The order of the low levels of Li₂H₂⁶⁺ (line with spacings R, 2R and R, R = 1.25 bohr)

Two electrons move in the continuum around fixed nuclei: H(1), Li(1), Li(2) and H(2) lie on a line in that order, with spacings R, 2R and R, where R = 1.25. In atomic units Ĥ = h₁ + h₂ + 1/r₁₂, with h = −∇²/2 − 1/r_H(1) − 3/r_Li(1) − 3/r_Li(2) − 1/r_H(2). Energies omit the nuclear repulsion, 2·3/1.25 + 9/2.5 + 2·3/3.75 + 1/5 = 10.2. The point group is D∞h, of whose rotations about the z axis only multiples of 45° are used to sort the states. Levels are numbered 1¹Σg⁺, 2¹Σg⁺, … in each sector. How much of their order can be proved?

Bounds are rounded outwards (lower ones down, upper ones up). Gaps come from the printed numbers.

The states of h below −1.67 are counted by the eigenvalues above 1 of its Birman–Schwinger kernel. Expanding that in 2024 Sturmians, with a bound on the rest, shows that eigenvalue number 24 is at most 0.98, so there are only 23: 5×σg + 4×σu + 3×πu + 2×πg + δg + δu. Gaussian orbitals |i⟩ approximate those, and 2×σu + 2×σg + πu + πg more allow for correlation. Bounds on their residuals prove h ≥ Σ eᵢ|i⟩⟨i| − 1.67(1 − P), where P projects on all 31. These are the main ones used below, with their radius about the centre of charge, their mean inverse distance from each kind of centre (which shows where they sit) and their e:

orbital | √⟨r²⟩ | ⟨1/r_H(1)⟩ | ⟨1/r_Li(1)⟩ | e
1σg | 1.37 | 0.53 | 1.69 | −6.796
1σu | 1.39 | 0.54 | 1.72 | −6.753
2σg | 1.62 | 0.57 | 0.72 | −3.682
2σu | 2.46 | 0.83 | 0.64 | −3.316
1πu | 1.8 | 0.41 | 0.64 | −3.218
3σg | 2.3 | 0.62 | 0.70 | −3.170
1πg | 2.0 | 0.46 | 0.64 | −2.890

Without repulsion a configuration has its bare energy, the sum of its e. A state with an electron outside P is only known to lie above −6.796 − 1.67 = −8.466, a ceiling on every bound from these orbitals. Bazley's projection restores part of the repulsion: by Cauchy–Schwarz, 1/r₁₂ is at least the operator that is (Q r₁₂ Q)⁻¹ on a set Q of configurations and 0 elsewhere, so that replacement lowers every level. Here Q holds all 961 products, and the true Ĥ in the same space gives upper bounds (24 s). Each gap is relative to the level's distance below the one-electron ion at −6.791.

level | leading configuration (uncertified) | its bare energy | lower | upper | gap
1¹Σg⁺ | (1σg)² 53% | −6.796 − 6.796 = −13.592 | −13.155 | −13.141 | 0.22%
1³Σu⁺ | 1σg 1σu over 99% | −6.796 − 6.753 = −13.549 | −13.153 | −13.140 | 0.20%
1¹Σu⁺ | 1σg 1σu 96% | −6.796 − 6.753 = −13.549 | −11.988 | −11.804 | 3.7%
2¹Σg⁺ | (1σu)² 51% | −6.753 − 6.753 = −13.506 | −11.985 | −11.802 | 3.7%
1³Σg⁺ | 1σg 2σg 76% | −6.796 − 3.682 = −10.478 | −9.952 | −9.939 | 0.41%
2³Σu⁺ | 1σu 2σg 69% | −6.753 − 3.682 = −10.435 | −9.913 | −9.899 | 0.45%
3¹Σg⁺ | 1σg 2σg 65% | −6.796 − 3.682 = −10.478 | −9.912 | −9.892 | 0.64%
2¹Σu⁺ | 1σu 2σg 59% | −6.753 − 3.682 = −10.435 | −9.907 | −9.891 | 0.52%
3³Σu⁺ | 1σg 2σu 44% | −6.796 − 3.316 = −10.112 | −9.617 | −9.598 | 0.68%
2³Σg⁺ | 1σu 2σu 40% | −6.753 − 3.316 = −10.069 | −9.615 | −9.596 | 0.68%
4¹Σg⁺ | 1σg 3σg 34% | −6.796 − 3.170 = −9.966 | −9.578 | −9.542 | 1.3%
3¹Σu⁺ | 1σu 2σg 35% | −6.753 − 3.682 = −10.435 | −9.570 | −9.533 | 1.3%
1³Πu | 1σg 1πu 84% | −6.796 − 3.218 = −10.014 | −9.532 | −9.518 | 0.51%
1¹Πu | 1σg 1πu 79% | −6.796 − 3.218 = −10.014 | −9.515 | −9.498 | 0.63%
1¹Πg | 1σu 1πu 74% | −6.753 − 3.218 = −9.971 | −9.499 | −9.485 | 0.52%
1³Πg | 1σu 1πu 79% | −6.753 − 3.218 = −9.971 | −9.496 | −9.483 | 0.48%
3³Σg⁺ | 1σg 3σg 56% | −6.796 − 3.170 = −9.966 | −9.344 | −9.317 | 1.1%
4³Σu⁺ | 1σu 3σg 67% | −6.753 − 3.170 = −9.923 | −9.330 | −9.305 | 0.99%
5¹Σg⁺ | 1σg 3σg 49% | −6.796 − 3.170 = −9.966 | −9.233 | −9.150 | 3.5%
4¹Σu⁺ | 1σu 3σg 57% | −6.753 − 3.170 = −9.923 | −9.223 | −9.142 | 3.4%
2³Πg | 1σg 1πg 76% | −6.796 − 2.890 = −9.686 | −9.076 | −9.047 | 1.3%
2³Πu | 1σu 1πg 80% | −6.753 − 2.890 = −9.643 | −9.048 | −9.021 | 1.2%

The same calculation puts every other level at −9.015 or above, so exactly 9·1 + 2·2 + 7·3 + 4·6 = 58 states lie lower, counting each level's spin and spatial degeneracy. The proved order is {1¹Σg⁺, 1³Σu⁺} < {1¹Σu⁺, 2¹Σg⁺} < 1³Σg⁺ < {2³Σu⁺, 3¹Σg⁺, 2¹Σu⁺} < {3³Σu⁺, 2³Σg⁺} < {4¹Σg⁺, 3¹Σu⁺} < 1³Πu < {1¹Πu, 1¹Πg, 1³Πg} < {3³Σg⁺, 4³Σu⁺} < {5¹Σg⁺, 4¹Σu⁺} < {2³Πg, 2³Πu}, with chains of overlapping enclosures in braces. Within braces, 1¹Πu lies below 1³Πg.

Separate Temple–Lehmann bounds with correlated Gaussians narrow 1¹Σg⁺ to [−13.1420529, −13.1420104], 1³Σu⁺ to [−13.1404629, −13.1404515] and 1¹Σu⁺ to [−11.8198010, −11.8197898]. That sharpens the order to 1¹Σg⁺ < 1³Σu⁺ < {2¹Σg⁺, 1¹Σu⁺} < 1³Σg⁺ < {2³Σu⁺, 3¹Σg⁺, 2¹Σu⁺} < {3³Σu⁺, 2³Σg⁺} < {4¹Σg⁺, 3¹Σu⁺} < 1³Πu < {1¹Πu, 1¹Πg, 1³Πg} < {3³Σg⁺, 4³Σu⁺} < {5¹Σg⁺, 4¹Σu⁺} < {2³Πg, 2³Πu}. Within braces, 1¹Πu lies below 1³Πg.

Where one configuration makes up at least half of both a triplet and a singlet of the same symmetry, the best of these enclosures test Hund's rule. The means are those of the pure configuration in each spin:

configuration | levels | ⟨r₁₂⟩ | ⟨1/r₁₂⟩ | singlet − triplet | lower level
1σg 1σu | 1³Σu⁺, 1¹Σu⁺ | 2.60, 0.729 | 0.400, 1.88 | [1.3206505, 1.3206731] | triplet
1σg 2σg | 1³Σg⁺, 3¹Σg⁺ | 1.93, 1.86 | 0.641, 0.758 | [0.027, 0.060] | triplet
1σu 2σg | 2³Σu⁺, 2¹Σu⁺ | 1.96, 1.85 | 0.649, 0.741 | [−0.008, 0.022] | undecided
1σg 1πu | 1³Πu, 1¹Πu | 2.10, 2.01 | 0.585, 0.659 | [0.003, 0.034] | triplet
1σu 1πu | 1³Πg, 1¹Πg | 2.08, 2.05 | 0.590, 0.650 | [−0.016, 0.011] | undecided
1σu 3σg | 4³Σu⁺, 4¹Σu⁺ | 2.44, 2.41 | 0.526, 0.650 | [0.082, 0.188] | triplet